A quantum dot of eleven unit cubes in three layers

Layer 1:
· · A B
· C D ·
E F · ·

Layer 2:
· · · ·
G H I ·
· J · ·

Layer 3:
· · · ·
· K · ·
· · · ·

Layers are stacked along z, with x to the right and y up the page. Bound the lowest eigenvalue λ of the continuum −∇² in the union of A to K, with ψ = 0 on its surface. Then bound the probabilities of some well-occupied cubes.

Bounds, including those on probabilities, are rounded outwards (lower ones down, upper ones up). Gaps and the probabilities' ranges come from the printed bounds.

Enlarging the dot lowers λ, so the enclosing 4×3×3 box gives λ ≥ π²(1/16 + 1/9 + 1/9) ≥ 2.810. The ball of the same volume 11, with a radius just under 1.3797, lies lower too (Faber–Krahn), so λ ≥ π²/1.3797² ≥ 5.184. Along a wall-to-wall chord of length ℓ, the kinetic energy is at least π²/ℓ² per unit probability. Summed over the axis-parallel chords through a point, 1/ℓ² is 1/9 + 1/9 + 1/4 = 17/36 in H; 1/9 + 1/4 + 1/4 = 11/18 in C; 1/4 + 1/4 + 1/4 = 3/4 in D and F; 1/9 + 1/4 + 1 = 49/36 in I; 1/4 + 1/4 + 1 = 3/2 in A and J; 1/9 + 1 + 1 = 19/9 in G and K; and no less in B and E. So λ ≥ 17π²/36 ≥ 4.660.

A plane section, which costs at least its own lowest level (certified separately), can replace two of the chords. Each cube then pays for its section and for the chord normal to it.

normal | sections and their lower bounds | a cheapest cube | λ ≥
x | CFHJK 4.69; ADI 9.58; B, E, G 19.73 | H: 4.69 + π²/9 | 5.78
y | CDGHIK 4.31; EFJ 9.58; AB 12.33 | C: 4.31 + π²/4 | 6.77
z | ABCDEF 7.87; GHIJ 8.10; K 19.73 | C: 7.87 + π²/9 | 8.96

The inscribed 2×1×2 box CDHI gives λ ≤ 3π²/2 ≤ 14.81. A better trial state mixes the normalized ground states of four boxes, each extended by zero: u₁ on CDHI (2×1×2, level 14.81), u₂ on CFHJ (1×2×2, level 14.81), u₃ on GHI (3×1×1, level 20.84) and u₄ on EF (2×1×1, level 22.21). Where they overlap, (∫uᵢuⱼ, ∫∇uᵢ·∇uⱼ) is (0.360, 2.67) for u₁u₂; (0.486, 6.54) for u₁u₃; (0.258, 1.56) for u₂u₃; (0.216, 1.61) for u₂u₄. These are rounded to the safe side, and ψ = 9u₁ + 10u₂ + 2u₃ + u₄ has ∫ψ² ≥ 282.936 and ∫|∇ψ|² ≤ 3596.82, so λ ≤ 12.72.

Hersch's method gives each shared face its own number p, and adds p∫ψ² over that face to the energy on one side and −p∫ψ² on the other, which changes nothing in total. Each cube then separates into intervals with these Robin coefficients at their ends (∞ at walls), and λ is at least the lowest cube's level. The table gives each interval's two coefficients and its ground state, with rounded constants and coordinates measured within the cube, and adds up the exact levels, each rounded down.

cube | x ends: ground state | y | z | level ≥
A | (∞, 3.1): sin(2.47x) | (−2.5, ∞): sinh(2.46(1−y)) | (∞, ∞): sin(πz) | 6.09 − 6.08 + 9.86 = 9.87
B | (−3.1, ∞): sinh(3.09(1−x)) | (∞, ∞): sin(πy) | (∞, ∞): sin(πz) | −9.54 + 9.86 + 9.86 = 10.18
C | (∞, 0.8): sin(1.96x) | (0.8, ∞): sin(1.96(1−y)) | (∞, −0.2): sin(1.43z) | 3.83 + 3.83 + 2.05 = 9.71
D | (−0.8, ∞): sin(0.759(1−x)) | (∞, 2.5): sin(2.38y) | (∞, 0.5): sin(1.84z) | 0.57 + 5.66 + 3.37 = 9.60
E | (∞, −3.1): sinh(3.09x) | (∞, ∞): sin(πy) | (∞, ∞): sin(πz) | −9.54 + 9.86 + 9.86 = 10.18
F | (3.1, ∞): sin(2.47(1−x)) | (∞, −0.8): sin(0.759y) | (∞, 0.3): sin(1.74z) | 6.09 + 0.57 + 3.03 = 9.69
G | (∞, −3.1): sinh(3.09x) | (∞, ∞): sin(πy) | (∞, ∞): sin(πz) | −9.54 + 9.86 + 9.86 = 10.18
H | (3.1, 1.4): sin(1.74x + 0.51) | (1.6, ∞): sin(2.20(1−y)) | (0.2, 3.1): sin(1.32(1−z) + 0.40) | 3.02 + 4.83 + 1.73 = 9.58
I | (−1.4, ∞): sinh(1.14(1−x)) | (∞, ∞): sin(πy) | (−0.5, ∞): sin(1.17(1−z)) | −1.31 + 9.86 + 1.35 = 9.90
J | (∞, ∞): sin(πx) | (∞, −1.6): sinh(1.43y) | (−0.3, ∞): sin(1.35(1−z)) | 9.86 − 2.04 + 1.82 = 9.64
K | (∞, ∞): sin(πx) | (∞, ∞): sin(πy) | (−3.1, ∞): sinh(3.09(1−z)) | 9.86 + 9.86 − 9.54 = 10.18

Hence λ ≥ 9.58, set by H, which beats the planes' 8.96. Subdividing tightens this. Each row below uses the optimal p on its grid for the lower bound, and Rayleigh–Ritz with piecewise triquadratic functions for the upper one. Graded parts grow as 1:3:5 from both ends.

parts per side | numbers p | functions | lower | upper | gap/upper | time
1 | 12 | 25 | 9.70 | 11.48 | 16% | 10 ms
2 equal | 180 | 411 | 10.19 | 11.24 | 9.3% | 30 ms
4 equal | 1776 | 4375 | 10.62 | 11.13 | 4.6% | 0.4 s
4 graded | 1776 | 4375 | 10.75 | 11.10 | 3.2% | 0.4 s
6 graded | 6372 | 16115 | 10.89 | 11.08 | 1.7% | 2.7 s

Add a potential ±v where the ground state has probability P. As a trial state it gives λ(±v) ≤ λ ± vP, so with λ ≤ 11.08, Hersch's lower bounds on λ(+v) and λ(−v) confine P.

place | v | λ(+v) ≥ | λ(−v) ≥ | proved range of P | best trial state
H | 5 | 12.13 | 8.29 | 21.0% to 55.8% | 38.2%
C | 5 | 11.63 | 9.18 | 11.0% to 38.0% | 23.9%
F | 5 | 11.08 | 9.90 | at most 23.6% | 9.4%